Bound states of a waveguide junction with three leads

· A · ·
← B C D
· ↓ · ↓

A to D are unit squares. Each arrow continues its row or column to infinity. With hard walls, bound the eigenvalues λₙ of −∇² below the continuum.

Bounds are rounded outwards (lower ones down, upper ones up). Gaps and binding energies come from the printed numbers.

The leads are 1 wide, so the continuum's edge is π² = 9.869604. Cutting off the leads and separating these pieces, with Neumann conditions on all sides that aren't entirely wall, can only lower any level that lies below the edge:

piece | size | hard on | levels/π²
A | 1×1 | left, right, top | too high: 1 + (1/2)² = 5/4
B | 1×1 | no side | 0 + 0 = 0; too high: 0 + 1 = 1
C | 1×1 | bottom, top | too high: 0 + 1 = 1
D | 1×1 | right, top | (1/2)² + (1/2)² = 1/2; too high: (1/2)² + (3/2)² = 5/2

With two values below 1, at most two levels lie there. Hard walls around BCD give 10/9, too high to show binding.

Cut each lead off. A hard wall at the cut raises the levels. A Robin wall with the coefficient κ = √(t − ε), where t is that lead's threshold, can only lower any level that lies below the energy ε. With ε at the edge, finite elements (Lehmann–Goerisch from below, Ritz from above) bracket the count:

lead kept, in widths | Robin levels ≥ | hard levels ≤ | count | time
0 | 3.133, 8.268, 12.26 | 9.407, 12.30 | 1 to 2 | 0.3 s
1/2 | 6.201, 8.983, 12.22 | 6.949, 10.07 | 1 to 2 | 0.4 s
3/2 | 6.522, 9.223, 10.52 | 6.543, 9.402, 12.28 | 2 | 0.5 s

Putting ε at each level gives the lower bounds below, and trial tails that decay at the rate κ give the upper ones. Binding is the edge minus the upper bound.

n | κ | lower | upper | binding/edge | gap/binding
1 | 1.826 | 6.53241 | 6.53255 | 33.8% | 0.0042%
2 | 0.7566 | 9.29672 | 9.29688 | 5.80% | 0.028%

So exactly two levels lie below the edge. The maps give the trial probabilities in percent (uncertified), with the sign of ψ, or ± where both signs matter.

n = 1, with 17% in the leads:
 7  ·  ·
67  9 <1

n = 2, with 36% in the leads:
 <1   ·   ·
 −1 +16 +47